Three bosons in a quartic double well, in one dimension

Three bosons (ħ = m = 1) move in the continuum on the whole line, in the potential v(x) = 0.25x⁴ − x². They have the softened dipolar repulsion w(r) = 1/(r² + 0.5625)^(3/2). E is the lowest level, and E′ the second level.

Bounds, including those on orbital energies and Onsager's cost, are rounded outwards (lower ones down, upper ones up). Tabulated gaps come from the printed numbers.

Cutting the line at ±4 with Neumann conditions can only lower E, and v ≥ 48.000 outside. With one, two or three particles out there, their repulsion dropped and the rest bounded as below, the energy is at least −0.185 + 48.000 = 47.815, −0.300 + 2 × 48.000 = 95.700 or 3 × 48.000 = 144.000. So a lower bound for |x| < 4 holds on the whole line, up to 47.815.

Inside the cuts, orbitals 1 to 5 have energies of at least −0.300, 0.046, 1.227, 2.459, 3.938. Dropping w gives E ≥ −3 × 0.300 = −0.900.

Onsager: w is positive definite, so the three particles with countercharges 0.8, 0.8 and 0.8 at −1.5, 0 and 1.5 have energy ≥ 0, self-terms included. In place of their repulsion, v gains 0.8w(|x + 1.5|) + 0.8w(|x|) + 0.8w(|x − 1.5|), at a cost of ½(3 + 0.8² + 0.8² + 0.8²)w(0) + 1.28w(1.5) + 0.64w(3) ≤ 6.125. The new levels inside the cuts give E ≥ 3 × 1.418 − 6.125 = −1.871, worse than dropping w.

A preliminary trial state gives E ≤ 0.74. Bazley's inequality w ≥ P[P(w + c)⁻¹P]⁻¹P − c holds for any projection P and shift c > 0. If P keeps the orbital products with energy under the cutoff 0.74 + 3c, all others stay at or above 0.74, and a finite matrix gives the bound. Projected singly, the pairs in the orbitals (1,1,1), even or odd under exchange, would trade means for harmonic means:
pair | number | ⟨w⟩ | 1/⟨1/(w + 0.7)⟩ − 0.7
(1,1) even | 3 | 0.770 | 0.459
First order is about −0.900 + 3 × 0.770 ≈ 1.410. The cutoff 2.84 keeps twelve states and gives 0.640. The best trial state's main configurations in the first eight orbitals have these uncertified weights.
orbitals | energy | in that matrix's lowest state | in the best trial state
(1,1,1) | −3 × 0.300 = −0.900 | 0.7533 | 0.7329
(1,2,2) | −0.300 + 2 × 0.046 = −0.208 | 0.1879 | 0.1888
(1,1,3) | −2 × 0.300 + 1.227 = 0.627 | 0.0477 | 0.0463
(1,3,3) | −0.300 + 2 × 1.227 = 2.154 | 0.0062 | 0.0085
(2,2,3) | 2 × 0.046 + 1.227 = 1.319 | 0.0045 | 0.0075
(2,3,4) | 0.046 + 1.227 + 2.459 = 3.732 | left out | 0.0039
(2,2,5) | 2 × 0.046 + 3.938 = 4.030 | left out | 0.0032
all others | – | 0.0004 | 0.0089

Rayleigh–Ritz with walls at ±4 gives upper bounds, and gaps are relative to w's effect, 1.63.
c | cutoff | Neumann states | lower | upper | gap | time
0.7 | 2.84 | 12 | 0.64 | 0.81 | 10% | 20 ms
2 | 6.74 | 31 | 0.715 | 0.738 | 1.4% | 30 ms
5 | 15.74 | 111 | 0.7299 | 0.7314 | 0.092% | 30 ms
10 | 30.74 | 352 | 0.730853 | 0.730944 | 0.0056% | 70 ms
20 | 60.74 | 1277 | 0.7309133 | 0.7309183 | 0.00031% | 0.75 s
So 0.7309133 ≤ E ≤ 0.7309183. Even without w, the enclosures of the orbital energies would leave a gap of 2.5×10⁻⁶. The trial state has ⟨Σw⟩ ≈ 1.31 and largest natural occupations 2.527, 0.406, 0.057, 0.007.

The same method encloses the other states.
state | bound without w (inside the cuts) | main orbitals and weight | lower | upper | minus E
second level | −0.554 | (2,2,2), 55% | 1.4753177 | 1.4753245 | [0.7443994, 0.7444112]
third level | −0.208 | (1,2,2), 37% | 2.5173608 | 2.5173672 | [1.7864425, 1.7864539]

Other repulsions give:
w | E | E′ − E
0.1/(r² + 0.5625)^(3/2) | [−0.68155, −0.68154] | [0.43453, 0.43456]
0.25/(r² + 0.5625)^(3/2) | [−0.39541, −0.39538] | [0.53777, 0.53783]
0.5/(r² + 0.5625)^(3/2) | [0.02043, 0.02049] | [0.63351, 0.63366]
1.5/(r² + 0.5625)^(3/2) | [1.33873, 1.33880] | [0.85238, 0.85264]